Sums of squares for the gap of a 5-state chain with a matrix-product ground state

On an infinite chain with the states |0⟩, |1⟩, |2⟩, |3⟩, |4⟩, Ω has amplitudes ⋯A(s₁)A(s₂)⋯, where
A(0) = [[0,1,0], [0,0,0], [1,0,0]]
A(1) = [[0,0,2], [−1,0,0], [0,−1,0]]
A(2) = [[1,0,0], [0,1,0], [0,0,2]]
A(3) = [[0,1,0], [0,0,−2], [−1,0,0]]
A(4) = [[0,0,0], [0,1,0], [0,0,0]]
In H = Σhᵢ, each h projects 2 adjacent sites on the kernel of their density matrix in Ω. Bound the bulk gap Δ.

All bounds are rounded outwards (lower ones down, upper ones up). The percentage width comes from the printed bounds.

The entries of A(s₁)A(s₂) give the 2-site states that occur in Ω:
(1,1): −|01⟩ + 2|10⟩ − 2|13⟩ + |22⟩ − |31⟩
(1,2): |02⟩ + |04⟩ − 2|11⟩ + |20⟩ + |23⟩ + |32⟩ + |34⟩
(1,3): −2|03⟩ + 4|12⟩ + 2|21⟩ − 2|33⟩
(2,1): −|12⟩ − |21⟩ − 2|30⟩ + 2|33⟩ − |41⟩
(2,2): −|10⟩ − |13⟩ + |22⟩ + |24⟩ + 2|31⟩ + |42⟩ + |44⟩
(2,3): −2|11⟩ − 2|23⟩ − 4|32⟩ − 2|43⟩
(3,1): |02⟩ + |11⟩ + 2|20⟩ − 2|23⟩ − |32⟩
(3,2): |00⟩ + |03⟩ − |12⟩ − |14⟩ − 2|21⟩ − |30⟩ − |33⟩
(3,3): 2|01⟩ + 2|13⟩ + 4|22⟩ − 2|31⟩
They span 9 of 25 dimensions. Products of length 2 span all 3×3 matrices and 3 sites have exactly 9 zero-energy states. So on any longer stretch those differ only by their end indices, and Ω is the infinite chain's only one. The range of h, split into the parts P that it does not mix, is the orthogonal complement, spanned by these vectors:
P₁: |40⟩
P₂: |00⟩ + |14⟩; |03⟩ − |14⟩ + |21⟩ − |41⟩; |03⟩ + |21⟩ − |30⟩ + |41⟩; |00⟩ − |03⟩ − |12⟩ − |14⟩ + |21⟩; |00⟩ + |12⟩ − |21⟩ + |30⟩ + |33⟩
P₃: |24⟩ − |42⟩; |24⟩ − |44⟩; |01⟩ + |10⟩ − |24⟩ + |31⟩; 2|01⟩ − |13⟩ − |22⟩ − |31⟩ + |42⟩ + |44⟩; |01⟩ − 2|10⟩ − 2|13⟩ − |31⟩ − |42⟩ − |44⟩
P₄: |04⟩ − |34⟩; |02⟩ − |04⟩ + |23⟩ − |32⟩ + |43⟩; |02⟩ − |20⟩ − |23⟩ + |32⟩ − |43⟩; |04⟩ + |11⟩ + |23⟩ − |32⟩ + |34⟩; |04⟩ − |20⟩ − |23⟩ + |34⟩ + |43⟩

The transfer map E(X) = ΣA(s)XA(s)ᵀ is [[1,2,4], [1,2,4], [2,1,4]] on X₁₁,X₂₂,X₃₃ and [[1,−2,−2], [1,2,2], [0,−2,2]] on X₁₂,X₂₃,X₃₁ (likewise transposed). From x²(x − 2)²(x − 7)(x² − 3x + 8)² = 0 its top eigenvalue is λ = 7, with left eigenvector L = diag(11, 10, 28) and right R = diag(1, 1, 1). The next in modulus is 2.83e^(±0.32πi), so the correlation length is 1.10.

One site has density matrix [[39,0,0,−17,0], [0,82,0,0,0], [0,0,133,0,10], [−17,0,0,79,0], [0,0,10,0,10]]/343. A single mode Σₓe^(ikx)(Oₓ − ⟨O⟩)Ω is orthogonal to Ω, so Δ is at most its energy f/S, where f and S are the Fourier sums over all x of ⟨O₀†HOₓ⟩ and of the connected Cₓ = ⟨O₀†Oₓ⟩. Cₓ and S come from unrounded values. The 9 best distinct bounds from the |s⟩⟨t|, with k the best multiple of π/2 or π/3 for each O:
O | ⟨O⟩ | C₀, C₁, C₂ | f | k | S | Δ ≤
|1⟩⟨0| | 0 | 39/343, −22/2401, −0.0119 | 0.1054 − 0.03448 cos k | π/3 | 0.1246 | 0.708
|1⟩⟨2| | 0 | 19/49, 22/343, 10/16807 | 0.322 − 0.0341 cos k | 0 | 0.505 | 0.571
|2⟩⟨0| | 0 | 39/343, 67/2401, 0.00601 | 0.0998 + 0.0145 cos k | 0 | 17/98 | 0.659
|2⟩⟨1| | 0 | 82/343, 22/343, 10/16807 | 0.190 + 0.0391 cos k | 0 | 0.357 | 0.642
|2⟩⟨2| | 19/49 | 570/2401, 108/2401, 0 | 0.2208 − 0.04286 cos k | 0 | 786/2401 | 0.544
|2⟩⟨3| | 0 | 79/343, 3/49, −5/2401 | 0.1769 + 0.006812 cos k | π/3 | 0.3280 | 0.550
|2⟩⟨4| | 10/343 | 0.0283, 0.00331, 0.000340 | 0.0274 − 0.00200 cos k | 0 | 0.0356 | 0.714
|3⟩⟨1| | 0 | 82/343, −110/2401, −40/2401 | 0.201 − 0.0589 cos k | π/2 | 0.276 | 0.729
|3⟩⟨2| | 0 | 19/49, 3/49, −5/2401 | 0.3174 − 0.09987 cos k | 0 | 0.4672 | 0.466
Optimizing a plane wave of one tensor B that replaces the A's on 1, 2, 3 sites (36, 180, 900 parameters, 5 s) gives Δ ≤ 0.152, 0.129, 0.123 at k = 7π/24.

Lower bounds. Let εₘ be the least nonzero level of m consecutive terms with open ends. Terms more than 1 apart commute, so their products are ≥ 0, and ‖h‖ ≤ 1. Squaring the block and adding its translates, as Knabe did, then gives Δ ≥ (mεₘ − 1)/(m − 1), which no length below makes positive. More flexibly, a semidefinite program makes Σᵢⱼhᵢhⱼ/(m − |i − j|) − γΣhᵢ/m + Y⊗1 − 1⊗Y ≥ 0 on the block, where Y acts on the excited states of m − 1 terms, within each class of strings that they connect. Over all translates Y cancels and only distant products are missing, so H² ≥ γH and Δ ≥ γ.
m | largest matrix | εₘ ≥ | unknowns in Y | γ | seconds
2 | 42 | 0.0548 | 46 | fails (≈ −0.50) | 0.04
3 | 209 | 0.0652 | 2301 | 0.0507 | 4

What mattered at m = 3. Each version of that inequality is limited by a worst block state (uncertified), whose products at distance 0, 1, … add up to about the best γ, in units of its energy. With Y = 0 it has 24, 54, 22% of its energy on successive terms, whereas Y forces equal shares.
version | % of its energy in the leading parts of h | products by distance | γ
Y = 0 | P₃: 47, P₄: 27, P₂: 21, P₁: 5 | 1.000, −1.422, 0.086 | none
no products beyond distance 1 | P₃: 46, P₂: 29, P₄: 21, P₁: 4 | 1.000, −1.212 | none
full | P₃: 36, P₄: 33, P₂: 27, P₁: 4 | 1.0000, −1.0461, 0.0968 | 0.0507
The best trial state puts 1, 30, 30, 39% of its energy in P₁, P₂, P₃, P₄.

So 0.0507 ≤ Δ ≤ 0.123, a width of 59% of the upper bound. A ring of 6 sites has gap 0.133 (uncertified), but these bounds are for the infinite chain.